A Delsarte–Yudin test of 9 mutually unbiased real bases in dimension 16 as a ground state of exp(−2r²) on ℝP¹⁵

N = 144 undirected axes in ℝ¹⁶ act as classical particles. Two at an angle θ have the distance r = sin θ. The energy E sums exp(−2r²) over all 10296 pairs, and E₀ is its minimum. The candidate is all 9 mutually unbiased bases that are known to exist here.

Bounds are rounded outwards (lower ones down, upper ones up).

A vector is orthogonal to the 15 others of its basis, and has squared overlap 1/16 with the 128 in other bases.

With t = cos²θ, a pair has f(t) = exp(2t − 2). The zonal polynomials of ℝP¹⁵ are P₁ = (16t − 1)/15, P₂ = (120t² − 36t + 1)/85, P₃ = (704t³ − 440t² + 60t − 1)/323, … Decimals are calculated from unrounded values, and then rounded.
t | partners n | f | P₁ | P₂ | P₃
0 | 15 | 0.135335283 | −1/15 | 1/85 | −1/323
1/16 | 128 | 0.153354967 | 0 | −5/544 | 77/20672
So E/N = ½ Σ n f = 10.8297325. The candidate's structure factors S_k = 1 + Σ n P_k are S₁ = 0, S₂ = 0, S₃ = 462/323, so it's a 2-design. Any configuration's S_k are sums of squares, and for h = Σ c_k P_k,
2E/N = 144c₀ − h(1) + Σ n (f − h) + Σ_(k≥1) c_k S_k.
A bound needs h ≤ f and c₁, c₂, … ≥ 0.

Equality needs h to touch f at each of the candidate's values of t, tangentially except at 0. That takes degree 2, which the design's strength covers. The divided differences of f at 0, 1/16, 1/16 are
order 0: 0.135335283, 0.153354967, 0.153354967
order 1: 0.288314938, 0.306709934
order 2: 0.294319935
Newton's products expand as
t = 1/16 + (15/16) P₁
t(t − 1/16) = 5/768 + (57/256) P₁ + (17/24) P₂
So h = 0.155271112 + 0.335827427 P₁ + 0.208476621 P₂. The slack f − h = t(t − 1/16)² f⁽³⁾(ξ)/6 is nonnegative, like every derivative of f.

Hence E₀/N ≥ (144c₀ − h(1))/2 ≈ (144 × 0.155271112 − 0.69957516)/2. Both slack sums vanish exactly on the candidate, so it is a ground state, and 10.829732 ≤ E₀/N ≤ 10.829733. Newton's products have no negative coefficient on P₁, P₂, …, so the proof works for every f with nonnegative derivatives: the candidate is universally optimal in Cohn and Kumar's sense.

Lower degrees give 10.8220 (degree 1, contacts at 0.056).